Finite-size gap criteria for a 4-state chain with a matrix-product ground state

On an infinite chain with the states |0⟩, |1⟩, |2⟩, |3⟩, Ω has amplitudes ⋯A(s₁)A(s₂)⋯, where
A(0) = [[0,1], [−1,0]]
A(1) = [[0,1], [1,0]]
A(2) = [[1,0], [0,−1]]
A(3) = [[1,0], [0,−2]]
In H = Σhᵢ, each h projects 2 adjacent sites on the kernel of their density matrix in Ω. Bound the bulk gap Δ.

All bounds are rounded outwards (lower ones down, upper ones up). The percentage width comes from the printed bounds, as does the percentage after “at least”, which is rounded down.

The entries of A(s₁)A(s₂) give the 2-site states that occur in Ω:
(1,1): −|00⟩ + |01⟩ − |10⟩ + |11⟩ + |22⟩ + |23⟩ + |32⟩ + |33⟩
(1,2): −|02⟩ − 2|03⟩ − |12⟩ − 2|13⟩ + |20⟩ + |21⟩ + |30⟩ + |31⟩
(2,1): −|02⟩ − |03⟩ + |12⟩ + |13⟩ + |20⟩ − |21⟩ + 2|30⟩ − 2|31⟩
(2,2): −|00⟩ − |01⟩ + |10⟩ + |11⟩ + |22⟩ + 2|23⟩ + 2|32⟩ + 4|33⟩
They span 4 of 16 dimensions. Products of length 1 span all 2×2 matrices and 2 sites have exactly 4 zero-energy states. So on any longer stretch those differ only by their end indices, and Ω is the infinite chain's only one. The range of h is the orthogonal complement, spanned by these orthogonal vectors (squared norms in brackets):
φ₁ = |00⟩ + |11⟩ (2); φ₂ = |01⟩ + |10⟩ (2); φ₃ = |23⟩ − |32⟩ (2); φ₄ = |00⟩ − |11⟩ + 2|22⟩ (6); φ₅ = 2|00⟩ + |01⟩ − |10⟩ − 2|11⟩ − 2|22⟩ + 2|23⟩ + 2|32⟩ (22); φ₆ = 16|00⟩ + 30|01⟩ − 30|10⟩ − 16|11⟩ − 16|22⟩ − 39|23⟩ − 39|32⟩ + 66|33⟩ (9966)
φ₇ = |02⟩ + |20⟩ (2); φ₈ = |12⟩ + |21⟩ (2); φ₉ = |02⟩ − |03⟩ + |12⟩ − |13⟩ − |20⟩ − |21⟩ (6); φ₁₀ = |02⟩ − |12⟩ − |20⟩ + |21⟩ + |30⟩ − |31⟩ (6); φ₁₁ = |02⟩ − 2|03⟩ + 4|13⟩ − |20⟩ + 2|30⟩ + 4|31⟩ (42); φ₁₂ = 4|03⟩ + |12⟩ − 2|13⟩ − |21⟩ + 4|30⟩ + 2|31⟩ (42)

H² is H plus anticommutators, and only those of overlapping terms can be negative. Projectors obey {h₁,h₂} ≥ −c(h₁ + h₂), where c² is the largest eigenvalue x < 1 of h₁h₂. Its distinct blocks with such an x above 0:
On the 32 states connected to |000⟩ h₁ and h₂ have ranks 24 and 24; x = 0.179
On the 32 states connected to |002⟩ h₁ and h₂ have ranks 24 and 24; x = 9/49
So c ≤ 3/7: H² ≥ (1 − 2c)H gives Δ ≥ 1/7.

Finite-size criteria. Let εₘ be the least nonzero level of m consecutive terms. Here ε₄ ≥ 0.3345, so for weights wⱼ the translates of (Σwⱼhⱼ)² sum to at least ε₄(Σwⱼ)²H/4, by Cauchy–Schwarz. That sum counts the products of terms n apart with weight qₙ = Σwⱼwⱼ₊ₙ. Compared with q₁H², it lacks only products of commuting terms, which are ≥ 0, and h² = h bounds its excess.
Knabe's flat weights: w = (1, 1, 1, 1), q = (4, 3, 2, 1), so 3H² + H ≥ (4²/4)·0.3345H, and Δ ≥ 0.112.
Gosset and Mozgunov's j(m + 1 − j): w = (2, 3, 3, 2), q = (26, 21, 12, 4), so 21H² + 5H ≥ (10²/4)·0.3345H, and Δ ≥ 0.160.

The transfer map E(X) = ΣA(s)XA(s)ᵀ is [[2,2], [2,5]] on X₁₁,X₂₂ and −3 on X₁₂ (likewise transposed). From (x + 3)²(x − 1)(x − 6) = 0 its top eigenvalue is λ = 6, with left eigenvector L = diag(1, 2) and right R = diag(1, 2). The next in modulus is −3, so the correlation length is 1.44.

Upper bound. Superpose, with phases zˣ = e^(ikx), the states in which site x has B in place of A, where B(0) = e₂₂, B(1) = e₂₂, B(2) = e₂₁, B(3) = e₂₁ in matrix units eᵢⱼ. A term of H feels only the copies with B under it, and each φ with N ≠ 0 contributes:
φ | N = ⟨φ|BA + zAB⟩ | tr(N†LNR)/‖φ‖²
φ₁ | 2ze₁₂ | 4
φ₂ | 2ze₁₂ | 4
φ₃ | ze₂₁ | 1
φ₄ | −2ze₂₁ | 4/3
φ₅ | −4ze₂₁ | 16/11
φ₆ | ze₂₁ | 1/4983
φ₇ | ze₁₁ − ze₂₂ | 5/2
φ₈ | ze₁₁ − ze₂₂ | 5/2
φ₉ | 2ze₂₂ | 8/3
φ₁₁ | 3ze₁₁ − 11ze₂₂ | 493/42
φ₁₂ | 3ze₁₁ − 11ze₂₂ | 493/42
The sum 42.93, over λ²tr(LR) = 180, is the energy per site: 0.2385 at k = π. Copies 0,1,2,3 sites apart overlap by 2/5, −1/5, 1/10, −1/20, and the Fourier sum of all overlaps is the squared norm per site, 6/5. So Δ ≤ 0.199. The single mode Σₓe^(ikx)(Oₓ − ⟨O⟩)Ω with O = |3⟩⟨0| and k = π gives 0.431. Optimizing B on 1, 2, 3, 4 sites (12, 48, 192, 768 parameters, 4 s) gives Δ ≤ 0.199, 0.198, 0.198, 0.198 at k = π.

The lower bounds from each length follow. A semidefinite program also finds a γ for which H² − γH splits into positive m-term pieces and positive distant products, so Δ ≥ γ.
m | largest matrix | εₘ ≥ | Knabe | Gosset–Mozgunov | unknowns in the program | γ | seconds
2 | 32 | 4/7 | 1/7 | 1/7 | 42 | 0.156 | 0.04
3 | 128 | 0.4100 | 0.115 | 11/72 | 930 | 0.184 | 1
4 | 512 | 0.3345 | 0.112 | 0.160 | – | not run | 0.4

So 0.184 ≤ Δ ≤ 0.198, a width of 7.1% of the upper bound. The level ε₄ exceeds Δ by at least 68%.

Multiplying A(1) by t and rebuilding h gives these brackets, from γ on 3 terms and B on 3 sites:
t | correlation length | Δ
1/3 | 3.10 | 0.0159 to 0.0172
1/2 | 2.67 | 0.0377 to 0.0378
1 | 1.44 | 0.184 to 0.198
2 | 2.67 | 0.0563 to 0.0581
3 | 4.69 | 0.0173 to 0.0195